Free energy of the spin-½ Heisenberg antiferromagnet in a field on the maple-leaf lattice at T = 5

The infinite maple-leaf lattice has sites A to F in each cell (x,y). The bonds are A–B, A–C, A–D, A–E(0,−1), A–F(0,−1), B–C, B–D(−1,0), B–E(−1,0), B–F(0,−1), C–D, C–E(−1,0), C–F, D–E, D–F, E–F and their translates, where a bare letter means cell 0. Each site has Pauli matrices σ = (X, Y, Z), and H is the sum of σᵢ·σⱼ over bonds and −Zᵢ over sites. Bound f = −T ln tr e^(−H/T) per site.

Bounds are rounded outwards (lower ones down, upper ones up). Gaps and their scale Δ come from the printed numbers, and Δ is rounded up.

Cover the lattice with copies of a tile of N sites. The product of their Gibbs states gives Nf ≤ −T ln tr e^(−H_tile/T) + ⟨cut bonds⟩ (Gibbs–Bogoliubov). For a lower bound, put bonds related by H's symmetries in one class, and divide each coupling in the tile by the share of its class that the tiles keep. H is then the mean of that tiling's symmetric images, and as f is concave in H, Nf is at least the scaled tile's free energy.

The tile 1 = E(−1,0), 2 = A, 3 = B, 4 = C, 5 = D, 6 = F has these levels, with Sᶻ = ΣZᵢ/2.
total spin 0: the characteristic polynomial has the factor E³ + 17E² + 71E + 39, and the levels are −10.712, −5 − 2√2, −5.643, −5 + 2√2, −0.645
total spin 1: the characteristic polynomial has the factor E³ + 5E² − 17E − 37, and the levels are −6 − √5, −6.712, −4 − √5, −1 − 2√2, −6 + √5, −4 + √5, −1.643, −1 + 2√2, 3.355
total spin 2: −3, 2 − √5, 4 − √5, 2 + √5, 4 + √5
total spin 3: 9
These are without the field, which adds −2 Sᶻ.
With them unrounded, the trace is e^(2.14) + e^(2.05) + e^(1.74) + 2e^(1.65) + e^(1.57) + … ≈ 111.42, and the cut bonds add 0.1010, so f ≤ −3.9109. Scaling 1–3, 2–3, 2–4, 3–4, 4–5, 5–6 by 3/2 and 1–4, 2–5, 4–6 by 2 makes the trace e^(3.73) + e^(3.42) + e^(3.02) + e^(2.62) + e^(2.58) + … ≈ 244.5, so f ≥ −4.5827.

These are the bounds from the most compact tiles found, with times that leave out that search.
N | bonds kept | f ≥ | f ≤ | time
6 | 9 of 15 | −4.5827 | −3.9109 | 0.03 s
12 | 21 of 30 | −4.4051 | −3.9685 | 4 s

Now order the sites by y, then x, then letter. Give each a shield, a few earlier sites, and let h be its bonds to earlier sites plus its field. By strong subadditivity, f is at least the mean over sites of ⟨h⟩ − T[S(site and shield) − S(shield)]. Each term alone is at least −T ln λmax(R), where R is e^(−h/T) traced over the site.
A has the earlier neighbours F(0,−1), E(0,−1), and R has eigenvalues 2.040, 2.241, 2.420, 2.604. Its shield then grows by E(−1,0), D(−1,0).
B has the earlier neighbours A, E(−1,0), D(−1,0), F(0,−1), and R spans 2.040 to 3.657.
C has the earlier neighbours B, A, E(−1,0), and R has eigenvalues 2.093 (×2), 2.268 (×2), 2.489, 2.675, 2.865, 3.060. Its shield then grows by F(1,−1).
D has the earlier neighbours C, A, and R has eigenvalues 2.040, 2.241, 2.420, 2.604. Its shield then grows by F(1,−1), E(1,−1).
E has the earlier neighbour D, and R has eigenvalues 2.093, 2.268. Its shield then grows by F(1,−1), C, E(1,−1).
F has the earlier neighbours E, D, C, and R has eigenvalues 2.093 (×2), 2.268 (×2), 2.489, 2.675, 2.865, 3.060. Its shield then grows by F(−1,0).
So −(5/6) ln(2.604 × 3.657 × 3.060 × 2.604 × 2.268 × 3.060) gives f ≥ −5.23. The Markov entropy decomposition instead minimizes that mean over density matrices that agree wherever their images under H's symmetries overlap, with shields grown to k sites. Its gap to the best tiling's f ≤ −3.9685 is given relative to Δ = 0.709, the most that the best lower bound lets f lie below −T ln 2.
k | unknown averages | f ≥ | gap/Δ | time
1 | 154 | −4.2585 | 41% | 0.6 s
2 | 154 | −4.2488 | 40% | 0.4 s
3 | 217 | −4.1954 | 32% | 0.4 s
4 | 649 | −4.1738 | 29% | 1 s

These are some uncertified averages in the density matrices that attain those bounds.
average | k = 1 | k = 2 | k = 4
⟨XX⟩ on A, B | −0.165 | −0.166 | −0.148
⟨ZZ⟩ on A, B | −0.158 | −0.158 | −0.141
⟨XX⟩ on A, D | −0.209 | −0.212 | −0.192
⟨ZZ⟩ on A, D | −0.201 | −0.203 | −0.183
⟨XX⟩ on A, F(0,−1) | −0.151 | −0.138 | −0.138
⟨ZZ⟩ on A, F(0,−1) | −0.144 | −0.131 | −0.130
⟨Z⟩ on A | 0.083 | 0.083 | 0.084
⟨ZZ⟩ on A, E(−1,0) | 0.286 | 0.299 | 0.053
⟨ZZ⟩ on A, D(−1,0) | 0.105 | 0.072 | 0.024

With translations as the only lattice symmetry, k = 3 gives −4.2006. For comparison, the high-temperature series −T ln 2 − (17/4)T⁻¹ + 4T⁻² + (65/24)T⁻³ is no bound. It is set beside the bounds on f here.
T | k = 3 ≥ | tiles ≤ | series
20 | −14.073 | −14.011 | −14.065
10 | −7.332 | −7.212 | −7.314
5 | −4.196 | −3.968 | −4.134
5/2 | −2.960 | −2.543 | −2.620
5/4 | −2.669 | −2.008 | −0.320